Three lower bounds compared for a three-term power-law potential in five dimensions

(a) A particle in five dimensions has H = −∇² + V with V = r²/20 − 1/r + 4/r² (ħ²/2m = 1). E₀ is its lowest energy. Bound E₀ by a solvable potential, by a factorization and by Temple's inequality.
(b) As in (a), with V = r²/5 − 1/r + 4/r².

Bounds are rounded outwards (lower ones down, upper ones up), and energy variances are rounded up. Gaps, percentages and ratios of misses come from the rounded numbers as printed.

(a) The ground state has no node, so work among radial states. Here ∇²ψ = ψ″ + 4ψ′/r, with weight r⁴.

The Kratzer potential V₀ = 4/r² − 6/r has levels eₙ = −9/(n + 3)². Since
  r(V − V₀ − 121/60) = r³/20 − 121r/60 + 5 = (r − 11/3)²(r/20 + 11/30) + 19/270 ≥ 0
min–max gives E₀ ≥ −1 + 121/60 = 61/60.

For real W(r), integrating ‖ψ′ + Wψ‖² by parts gives H = A†A + U, with A = d/dr + W and U = V + div W − W², where div W = W′ + 4W/r (it is enough to treat ψ that vanish near r = 0). As A†A ≥ 0, E₀ ≥ inf U, and a number lies under U if the difference can be written with no negative term. With W = ar, U = (1/20 − a²)r² + 5a − 1/r + 4/r², and inf U is largest near a = 0.192. For W = r/6,
  div W = 5/6 and W² = r²/36
  U = r²/45 + 5/6 − 1/r + 4/r²
  r²(U − 9/8) = r⁴/45 − 7r²/24 − r + 4 = (r − 3)²(r²/45 + 2r/15 + 2/15) + (7/40)(r − 4)² ≥ 0
so E₀ ≥ 9/8 = 1.125.

Let E₁ be the next level in this sector. The isotonic potential V₀ = 49r²/1024 + 145/(64r²) has levels eₙ = (7/32)(4n + 25/4). Since
  r²(V − V₀ + 1/6) = 11r⁴/5120 + r²/6 − r + 111/64 = (16/111)(r − 111/32)² + 11r⁴/5120 + 5r²/222 ≥ 0
min–max gives E₁ ≥ 287/128 − 1/6 = 797/384 > 33/16. If E₁ ≥ ρ, then (H − E₀)(H − ρ) ≥ 0, so a state of mean energy η < ρ and variance σ² gives Temple's bounds η − σ²/(ρ − η) ≤ E₀ ≤ η.

For ψ = φ = r³ e^(−3r/2), (H + 9/4)ψ = (r²/20 + 14/r − 14/r²)φ. Averaging over the normalized φ², ⟨rⁿ⁺¹⟩/⟨rⁿ⟩ = (n + 11)/3, so ⟨1/r⁴⟩ = 9/560, ⟨1/r³⟩ = 3/80, ⟨1/r²⟩ = 1/10, ⟨1/r⟩ = 3/10, ⟨r⟩ = 11/3, ⟨r²⟩ = 44/3 and ⟨r⁴⟩ = 8008/27. Then
  (ψ, (H + 9/4)ψ) = ⟨r²/20 + 14/r − 14/r²⟩ = 11/15 + 21/5 − 7/5 = 53/15
  ‖(H + 9/4)ψ‖² = ⟨r⁴/400 + 7r/5 − 7/5 + 196/r² − 392/r³ + 196/r⁴⟩ = 1001/1350 + 77/15 − 7/5 + 98/5 − 147/10 + 63/20 = 33817/2700
so η = −9/4 + 53/15 = 77/60 and σ² = 33817/2700 − (53/15)² = 109/2700. Thus E₀ ≥ 77/60 − (109/2700)/(33/16 − 77/60) = 41453/33660 > 1.231.

So 1.231 ≤ E₀ ≤ 1.284, a gap of 7.3% of the zero-point energy (0.730). Numerically (uncertified) E₀ ≈ 1.2727. On the same scale the lower bounds 1.016, 1.125 and 1.231 miss it by 35%, 20% and 5.7%, and the upper by 1.5%. Here Temple's inequality comes 0.1477/0.0417 ≈ 3.5 times closer than the factorization.

(b) The Kratzer potential V₀ = 4/r² − 6/r has levels eₙ = −9/(n + 3)². Since
  r(V − V₀ − 16/5) = r³/5 − 16r/5 + 5 = (1/5)r(r − 2)² + (4/5)(r − 5/2)² ≥ 0
min–max gives E₀ ≥ −1 + 16/5 = 11/5.

With W = ar, U = (1/5 − a²)r² + 5a − 1/r + 4/r², and inf U is largest near a = 0.374. For W = r/3,
  div W = 5/3 and W² = r²/9
  U = 4r²/45 + 5/3 − 1/r + 4/r²
  r²(U − 73/30) = 4r⁴/45 − 23r²/30 − r + 4 = (r − 5/2)²(4r²/45 + 4r/9 + 8/45) + (13/18)(r − 2)² ≥ 0
so E₀ ≥ 73/30 > 2.433.

The isotonic potential V₀ = 49r²/256 + 649/(256r²) has levels eₙ = (7/16)(4n + 51/8). Since
  r²(V − V₀ + 1/5) = 11r⁴/1280 + r²/5 − r + 375/256 = (64/375)(r − 375/128)² + 11r⁴/1280 + 11r²/375 ≥ 0
min–max gives E₁ ≥ 581/128 − 1/5 = 2777/640 > 13/3.

For ψ = φ = r^(5/2) e^(−2r), (H + 4)ψ = (r²/5 + 17/r − 39/(4r²))φ. Averaging over the normalized φ², ⟨rⁿ⁺¹⟩/⟨rⁿ⟩ = (n + 10)/4, so ⟨1/r⁴⟩ = 16/189, ⟨1/r³⟩ = 8/63, ⟨1/r²⟩ = 2/9, ⟨1/r⟩ = 4/9, ⟨r⟩ = 5/2, ⟨r²⟩ = 55/8 and ⟨r⁴⟩ = 2145/32. Then
  (ψ, (H + 4)ψ) = ⟨r²/5 + 17/r − 39/(4r²)⟩ = 11/8 + 68/9 − 13/6 = 487/72
  ‖(H + 4)ψ‖² = ⟨r⁴/25 + 34r/5 − 39/10 + 289/r² − 663/(2r³) + 1521/(16r⁴)⟩ = 429/160 + 17 − 39/10 + 578/9 − 884/21 + 169/21 = 92647/2016
so η = −4 + 487/72 = 199/72 and σ² = 92647/2016 − (487/72)² < 0.206. Thus E₀ ≥ 199/72 − 0.206/(13/3 − 199/72) > 2.632.

So 2.632 ≤ E₀ ≤ 2.764, a gap of 9.3% of the zero-point energy (1.42). Numerically (uncertified) E₀ ≈ 2.7202. On the same scale the lower bounds 2.200, 2.433 and 2.632 miss it by 37%, 20% and 6.2%, and the upper by 3.1%. Here Temple's inequality comes 0.2872/0.0882 ≈ 3.3 times closer than the factorization.